Bounds on ground-state correlations in the Hubbard model on the chain at n = 1/3

Spin-½ electrons move on an infinite one-dimensional lattice. The bonds are j–(j+1). Each site has two bonds.

  H = −Σ_bonds t T_ij + Σ_sites U d_i,

with T_ij = Σ_σ (c†_iσ c_jσ + h.c.), n_i = n_i↑ + n_i↓ and d_i = n_i↑ n_i↓. Here t = 1 and U = 6. There are n = 1/3 electrons per site, and e is the ground-state energy per site. What can be proved about ⟨d_0⟩ and ⟨T_01⟩ and about other local means, in any ground state averaged over the translations and point symmetries of H?

Bounds and proved ranges are rounded outwards (lower ends down, upper ends up), and a tiny safety margin can shift even round values. Percentages and ratios come from the printed numbers.

Averaging also over spin rotations changes none of the means bounded here. The state's expectation values (moments) have the given density, and obey four more kinds of constraint. Minimizing and maximizing a mean over all symmetric moments that do so is a semidefinite program, whose dual certifies the range.

Positivity: ⟨O†O⟩ ≥ 0 for every O on one bond, and for all linear combinations of the following. Operators are taken from windows: those of radius 0 to 7, counted in bonds, around the site 0 hold 1, 3, 5, 7, 9, 11, 13 and 15 sites. The largest supplies c_i; b_i. That of radius 6 supplies S_i; {n_i, n_i²}; c_i c_i; c†_i c_j; c_i c_j; ñ_i c_j; S_i c_j; c†_i c_j c_j; S_i S_j. Here a pair i, j is a bond; ñ_i = n_i − 1; b_iσ = (2n_i,−σ − 1)c_iσ; S is the spin. Adjoints and all spin components are included. These involve 670 moments and give e ≥ −0.5947.

Energy: a ground state lies below every trial state. Uncorrelated sites, filled at random so as to minimize just the on-site terms, have energy 0. A Hartree–Fock state (local spins up to 0.17, a net spin of 0.17 per site) gives e ≤ −0.5513. Matrix-product states of bond dimension 16, 40 and 100 give e ≤ −0.5749, −0.5757 and −0.5759. So the moments' energy is held below −0.5759.

Stationarity: ⟨[H, O]⟩ = 0 for every number-conserving O. A search among O of low degree gave 16 independent equations with no new moments, raising the bound to −0.5936. An example follows. We write P_ij = c†_i↑ c†_i↓ c_j↓ c_j↑ + h.c., X_ij = Σ_σ (c†_iσ c_jσ + h.c.) n_i,−σ, Y_ij = Σ_σ (c†_iσ c_jσ + h.c.)(n_i,−σ − n_j,−σ)², S_ij = ½ c†_i σ c_j + h.c. (σ being the Pauli matrices) and R_kij = c†_k↑ c†_k↓ (c_i↓ c_j↑ + c_j↓ c_i↑) + h.c.
O = Σ_σ n_i,−σ c†_iσ c_jσ − h.c., with i = 2, j = 1, gives after merging equivalent terms
  4⟨d_1⟩ − ⟨n_1 n_2⟩ + 4⟨S_1·S_2⟩ + 2⟨P_12⟩ + 3⟨Y_12⟩ + ⟨X_02⟩ − 0.5⟨n_2 T_13⟩ + 2⟨S_2·S_13⟩ + ⟨R_213⟩ = 0.
From the best trial state's unrounded means these terms are about 0.01, −0.05, −0.10, 0.01, 0.18, 0.03, −0.02, −0.10 and 0.04, which cancel to two decimals. Without stationarity, the moments found at the lowest and highest ⟨d_0⟩ make it −0.07 and 0.19.

Stability: the state is a ground state of H − μN for some chemical potential μ, so ⟨O†[H − μN, O]⟩ ≥ 0. This is imposed for linear combinations of one-site operators from the window of radius 6. Since μ is unknown, they have to conserve N. For Hermitian O it is the sum rule ⟨[O, [H, O]]⟩ ≥ 0:
  O = d_0 gives 2⟨X_01⟩ ≥ 0;
  O = n_0 gives 2⟨T_01⟩ ≥ 0.

The table has the proved ranges as constraints are added, and then as some are weakened again.
constraints | ⟨d_0⟩ | ⟨T_01⟩ | seconds
single bonds and energy | 0.0000 to 0.0152 | 0.5758 to 0.6667 | <0.1
positivity and energy | 0.0000 to 0.0085 | 0.5758 to 0.6269 | 4
+ stationarity | 0.0001 to 0.0055 | 0.5765 to 0.6101 | 5
+ stability | 0.0001 to 0.0055 | 0.5765 to 0.6101 | 5
all four, with the mean-field ceiling −0.5513 | 0.0000 to 0.0086 | 0.5512 to 0.6101 | 5
no energy ceiling | 0.0000 to 0.1667 | −0.0001 to 0.6101 | 4
no energy ceiling and no stability | 0.0000 to 0.1667 | −0.5858 to 0.6101 | 4
For ⟨d_0⟩, stationarity narrows the range by 36%. With no ceiling it is 31 times as wide. For ⟨T_01⟩, stationarity narrows the range by 34%. With no ceiling it is 18 times as wide, and there stability cuts 49% of the range.

With all constraints, the proved ranges are these, beside uncertified values.
mean | bonds apart | proved range | best trial state | mean field
⟨d_0⟩ | 0 | 0.0001 to 0.0055 | 0.0032 | 0.0000
⟨T_01⟩ | 1 | 0.5765 to 0.6101 | 0.5951 | 0.5513
⟨T_02⟩ | 2 | 0.354 to 0.528 | 0.460 | 0.276
⟨T_03⟩ | 3 | 0.085 to 0.413 | 0.323 | 0.000
⟨T_04⟩ | 4 | −0.132 to 0.296 | 0.200 | −0.138
⟨S_0·S_1⟩ | 1 | −0.039 to 0.004 | −0.025 | 0.009
⟨S_0·S_2⟩ | 2 | −0.071 to 0.042 | −0.039 | 0.023
⟨S_0·S_3⟩ | 3 | −0.115 to 0.108 | −0.034 | 0.028
⟨S_0·S_4⟩ | 4 | −0.119 to 0.113 | −0.016 | 0.027
⟨n_0 n_1⟩ | 1 | 0.017 to 0.063 | 0.045 | 0.035
⟨n_0 n_2⟩ | 2 | 0.044 to 0.124 | 0.087 | 0.092
⟨n_0 n_3⟩ | 3 | 0.044 to 0.168 | 0.105 | 0.111
⟨n_0 n_4⟩ | 4 | 0.042 to 0.173 | 0.107 | 0.106
⟨P_01⟩ | 1 | −0.004 to 0.010 | 0.006 | 0.000
⟨P_02⟩ | 2 | −0.007 to 0.011 | 0.004 | 0.000
⟨P_03⟩ | 3 | −0.010 to 0.011 | 0.002 | 0.000

The sign of the spin correlation is left open for ⟨S_0·S_1⟩, ⟨S_0·S_2⟩, ⟨S_0·S_3⟩ and ⟨S_0·S_4⟩. The ranges exclude the mean-field value of ⟨d_0⟩, ⟨T_01⟩, ⟨T_02⟩, ⟨T_03⟩, ⟨T_04⟩ and ⟨S_0·S_1⟩. The energy itself is known to 3.1% of the 0.5759 gained over the uncorrelated sites: −0.5936 ≤ e ≤ −0.5759.